Bounds from closed walks for the mass-imbalanced Hubbard model on a chain with four-rings and four sites per cell at n = 1

Spin-½ electrons move on an infinite one-dimensional lattice with sites A, B, C and D in each cell. Each cell's bonds, with the far end's cell offset in brackets, are of five types:
  α: A–C, with t↑ = 1, t↓ = 0.4
  β: B–D, with t↑ = 1, t↓ = 0.4
  γ: A–B(1), D–C(1), with t↑ = 1, t↓ = 0.4
  δ: B–D(1), with t↑ = 1, t↓ = 0.4
  ζ: A–B, C–D, with t↑ = 1.5, t↓ = 0.6
Coordination numbers are 3 for A and C, and 4 for B and D.

  H = Σ_bonds [−t↑ T↑_ij − t↓ T↓_ij] + Σ_sites U d_i,

with T↑_ij = c†_i↑ c_j↑ + h.c., T↓_ij = c†_i↓ c_j↓ + h.c., n_i = n_i↑ + n_i↓ and d_i = n_i↑ n_i↓. Here U = 6. There is n = 1 electron per site, with any magnetization, and e is the ground-state energy per site. What do closed walks prove about e and ⟨d⟩?

Bounds are rounded outwards (lower ones down, upper ones up). Gaps come from the printed bounds, as does the percentage after “at least”, which is rounded down.

The Langer–Mattis bound. The lattice is bipartite, with A and D on one side and B and C on the other, so averaging over particle–hole conjugation makes every ⟨n_iσ⟩ = ½. Then b_iσ = (2n_i,−σ − 1)c_iσ has {b, b†} = 1 and ⟨{c, b†}⟩ = 0, so c and b obey Pauli's principle as two orbitals would. Since d = (c†b + b†c)/4 + n_σ/2, H is quadratic in them apart from U/4 per site, and a level ε of the spin-up hopping matrix gives the block [[ε, 15/14], [15/14, 0]] for spin up and 0.4 times that for spin down, with U shared in the ratio of the hoppings. Filling the negative levels gives
  e ≥ 1.5 − avg √(0.49ε² + 2.25),
where avg is the mean over that matrix's spectrum. The Fermi sea of the mean hopping in a staggered magnetic field ±Δ has ⟨d_i⟩ = ¼ − m_i², m_i being its staggered shift of ⟨n_i↑⟩. With |U|m² ≥ 2Δm − Δ²/|U|,
  e ≤ 1.5 + Δ²/6 − avg √(0.49ε² + Δ²).

At wave number k the levels solve ε⁴ − (9.5 + 8 cos k)ε² + 12.5625 + 11 cos k − 3.5 cos 2k − 2 cos 3k = 0. Let w count the walks of j steps to each site, weighted by the product of their t. Then Σw², averaged over the start, is M_2j = avg ε^2j.
  From A (and likewise C), by j:
    1: 1.5 on B; 1 on C, B(1). Σw² = 4.25.
    2: 4.25 on A; 3 on D; 2.5 on D(1); 1.5 on A(−1), A(1); 1 on D(−1), D(2). Σw² = 39.8125.
    3: 13.375 on B; 10 on B(1); 9.75 on C; 8.25 on C(1); 6.25 on B(−1); 4 on C(2); 3 on C(−1); 2.5 on B(2); 1 on B(−2), C(3). Σw² ≈ 514.33.
    4: 42.5 on D; 39.8125 on A; 39.75 on D(1); 25.75 on A(−1), A(1); 21.5 on D(−1); 19.5 on D(2); 7.75 on A(−2), A(2); 4 on D(−2), D(3); 1 on A(−3), A(3). Σw² ≈ 7294.1.
  From B (and likewise D), by j:
    1: 1.5 on A; 1 on A(−1), D, D(1). Σw² = 5.25.
    2: 5.25 on B; 3 on C; 2.5 on B(−1), B(1), C(1); 1 on C(−1), C(2). Σw² = 57.3125.
    3: 14.75 on D; 13.375 on A; 12.5 on D(1); 10 on A(−1); 7 on D(−1); 6.25 on A(1); 4 on D(2); 2.5 on A(−2); 1 on D(−2), A(2). Σw² ≈ 765.02.
    4: 57.3125 on B; 42.5 on C; 39.75 on C(1); 39.25 on B(−1), B(1); 21.5 on C(−1); 19.5 on C(2); 11.75 on B(−2), B(2); 4 on C(−2), C(3); 1 on B(−3), B(3). Σw² ≈ 10905.
Carried on to j = 6, this gives M_2 = (2 × 4.25 + 2 × 5.25)/4 = 4.75, M_4 = (2 × 39.8125 + 2 × 57.3125)/4 = 48.5625, M_6 ≈ 639.67, M_8 ≈ 9099.4, M_10 ≈ 133850 and M_12 ≈ 2008300. Numbers marked ≈ are rounded from exact fractions, which the later steps use.

In x = ε², the square root has negative even derivatives and positive odd ones. So Gauss's quadrature overestimates its mean, and Radau's, with an extra node at x = 0, underestimates it.
  One Gauss node, at M_2: e ≥ 1.5 − √(0.49 × 4.75 + 2.25) ≥ −0.6396.
  One Radau node, at M_4/M_2 = 777/76 with weight M_2²/M_4 = 361/777, and Δ = 2.7: 1.5 + 1.215 − (416/777) × 2.7 − (361/777)√(0.49 × 777/76 + 7.29) gives e ≤ −0.3599.
More nodes are zeros of the orthogonal polynomials P_(j+1) = εP_j − a_j P_(j−1), with a_j = 4.75, 104/19, 5441/988, 607107/282932, ≈6.3572, ≈2.9777. An equation with ≈ has rounded coefficients, and the nodes solve the exact one. Each sum is of weight × square root, and its bound is certified from unrounded values.
  Gauss, to M_6: 208x² − 3272x + 5441 = 0 at 1.88997 and 13.84080; 0.76068 × 1.78216 + 0.23932 × 3.00533 ≈ 2.07489, so e ≥ −0.5749.
  Radau, to M_8, Δ = 2.7: x² − 17.877x + 48.096 ≈ 0 at 3.29945 and 14.57709; 0.24420 × 2.70000 + 0.55573 × 2.98441 + 0.20007 × 3.79905 ≈ 3.07794, so e ≤ −0.3629.
  Gauss, to M_10: x³ − 24.234x² + 148.1x − 166.3 ≈ 0 at 1.44352, 7.56803 and 15.22221; 0.65781 × 1.71969 + 0.18401 × 2.44097 + 0.15818 × 3.11591 ≈ 2.07327, so e ≥ −0.5733.
  Radau, to M_12, Δ = 2.7: x³ − 27.211x² + 201.33x − 309.51 ≈ 0 at 2.07478, 9.60434 and 15.53229; 0.11300 × 2.70000 + 0.60678 × 2.88212 + 0.14532 × 3.46354 + 0.13490 × 3.86016 ≈ 3.07797, so e ≤ −0.3629.
Walks of 16, 24 or 32 steps give −0.5732 ≤ e ≤ −0.3629, in <0.1 s. By Radau's rule the lower formula is at most −0.5731.

Anderson's bound instead spreads one cell of H − μN over equivalent terms of an operator h on the sites A0 A1 B1 C1 D1 D2, numbered from 1, and takes its lowest level over all particle numbers. Sites are named by position, so B1 is site B of cell 1. The best weights, at μ = 3, round to
  h = −0.4 T↓_24 − 0.4 T↓_35 − 0.8 T↓_13 − 0.4 T↓_36 − T↓_23 − 0.2 T↓_45 − T↑_24 − T↑_35 − 2 T↑_13 − T↑_36 − 2.53 T↑_23 − 0.47 T↑_45 + 2.59 d_1 + 6.61 d_2 + 2.8 d_4 + 12.11 d_3 − 0.08 d_5 − 0.03 d_6 − 1.3 n_1 − 3.3 n_2 − 1.4 n_4 − 6.05 n_3 + 0.04 n_5 + 0.01 n_6.
With 0, 1, 2, … electrons the lowest levels are about 0.00, −8.22, −11.46, −13.21, −14.32, −14.369, −14.371, −14.375, −14.332, −13.22, −11.47, −8.23, 0.00. The proved minimum gives e ≥ [−14.3748 + 3 × 4]/4 = −0.5937. A separate certificate, not shown, has less rounded coefficients, and its own minimum over all particle numbers gives −0.5929.
Below, U varies, and the best bounds' gap is relative to |upper bound|. Where it is lower, the upper bound is from a state with the down spins frozen on one sublattice.
U | Langer–Mattis | cluster | upper bound | gap
1.5 | −1.0217 | −1.1689 | −0.9497 | 7.6%
3 | −0.8177 | −0.9143 | −0.6353 | 29%
6 | −0.5732 | −0.5929 | −0.3629 | 58%
12 | −0.3473 | −0.3248 | −0.1904 | 71%
24 | −0.1878 | −0.1655 | −0.0972 | 70%
The cluster is better at U = 12 and 24. At large U the two formulas tend to −4.655/|U| and −2.3275/|U|.

At U = 6, a matrix-product state of bond dimension 100 improves the upper bound to −0.4508, so at least 41% of the gap between the two 32-step bounds lies on the upper side. Thus −0.5732 ≤ e ≤ −0.4508. The lower bound comes from walks of 32 steps, by a separate certificate that is not shown. Since e is concave in U with slope ⟨d⟩, the chord to U = 12 gives ⟨d⟩ ≥ (−0.3248 + 0.4508)/6 ≥ 0.021, and that to U = 3 gives ⟨d⟩ ≤ (−0.4508 + 0.8177)/3 ≤ 0.123. Uncertified, the lower formula's slope is 0.059, and the best trial state has 0.059.